The spin of five strongly repelling electrons on a seven-site cluster with 11 bonds

The seven sites have one orbital each, and the 11 bonds are 1–2–3–4–5–6, 1–4, 1–5, 1–6, 2–4, 2–5 and 2–7. The Hamiltonian is H = −t Σ hᵢⱼ + U Σ nᵢ↑nᵢ↓, where hᵢⱼ = Σσ (c†ᵢσ cⱼσ + h.c.) hops along a bond. Here t = −1, so energies are in units of |t|.

This finite Hubbard model holds five electrons, and E(S) is its lowest energy with total spin S. Which spin does the ground state have at large U, and from which U on can that be proved?

Each U that suffices for the proof is rounded up, as are bounds marked ≤, and any U up to which a trial state wins is rounded down. Ratios and percentages come from the printed numbers.

The one-electron levels are −2.10633, −1.34025, −1, −0.58062, 0.30725, 1.09575 and 3.62421. The fully polarized state fills the lowest five, for an energy of −4.7200 at any U. Let T be the hopping, P project on states with no doubly occupied site, and Q = 1 − P. At U = ∞ only PTP is left.

S | multiplets in P | in Q | lowest of T | lowest of PTP
1/2 | 105 | 385 | −7.8932 | −4.4924
3/2 | 84 | 140 | −7.1335 | −4.6972
5/2 | 21 | 0 | −4.7200 | −4.7200

The sextet wins at U = ∞, and since that state feels no repulsion, its energy E* ≈ −4.7200 is an upper bound at every U. For another spin, let γ be the height of PTP above E*, and κ the depth of T below E*, so that Q(H − E*)Q ≥ U − κ. With B = QTP, the Schur complement shows that this spin lies above E* once U > κ + ‖B(PTP − E*)⁻¹B†‖, and more crudely once U > κ + ‖B‖²/γ. For S = 3/2 the crude value is about 2.4135 + 16.96/0.0228. Keeping all of QHQ gives the exact U at which the spin passes E*. Each value is rounded up and verified (0.2 s in all), and covers every larger U.

S | κ | γ | ‖B‖² | U that suffices: crude | with the resolvent | with all of QHQ
1/2 | 3.1732 | 0.2276 | 21.82 | 99.1 | 27.9 | 22.7
3/2 | 2.4135 | 0.0228 | 16.96 | 747 | 135 | 131

So the ground state is a sextet for every U ≥ 131. The crude test asks for 5.7 times that, and the resolvent for 1.03 times. Trial states show where full polarization fails. Moving the top electron to the lowest orbital with its spin reversed gains 2.4136, and costs U times the double occupancy Σ⟨nᵢ↑⟩⟨nᵢ↓⟩ = 2×0.699×0.145 + 0.588×0.274 + 0.541×0.153 + 0.622×0.089 + 0.607×0.131 + 0.245×0.062 ≈ 0.597. A Gutzwiller factor g on the doubly occupied amplitudes trades one for the other.

g | ⟨T⟩ − E* ≤ | double occupancy ≤ | beats E* for U <
1 | −2.4135 | 0.59739 | 4.04
0.7 | −2.2331 | 0.42098 | 5.30
0.5 | −1.7822 | 0.27058 | 6.58
0.3 | −0.9169 | 0.11781 | 7.78
0.2 | −0.3218 | 0.05603 | 5.74
0.1 | 0.3500 | 0.01463 | never

The best state with one reversed spin beats E* up to U = 130. The threshold for full polarization therefore lies between 130 and 131. The table's best Gutzwiller state gets to 6% of the latter. Uncertified values of E(S) − E*, for the spins that depend on U, are:

U | S = 1/2 | S = 3/2
5 | −0.834 | −0.722
10 | −0.322 | −0.336
20 | −0.033 | −0.143
50 | 0.131 | −0.039
100 | 0.180 | −0.007
200 | 0.204 | 0.008
500 | 0.218 | 0.017

Other electron numbers N < 7 go the same way. Near ties at U = ∞ are left undecided.

N | E* | other S | κ | γ | ‖B‖² | U with the resolvent | with all of QHQ
2 | −3.7144 (S = 0) | 1 | −0.2678 | 0.2678 | 0.00 | 0 | 0
3 | −4.4466 (S = 3/2) | 1/2 | 1.1063 | 0.0319 | 16.73 | 84.6 | 80.4
4 | −5.0272 (S = 2) | 0 | 1.8660 | 0.2817 | 21.47 | 18.7 | 13.5
4 | the same | 1 | 1.5257 | 0.1507 | 17.08 | 22.3 | 18.3
6 | −3.624 (S = 2 or 3, within 0.01) | – | – | – | – | – | –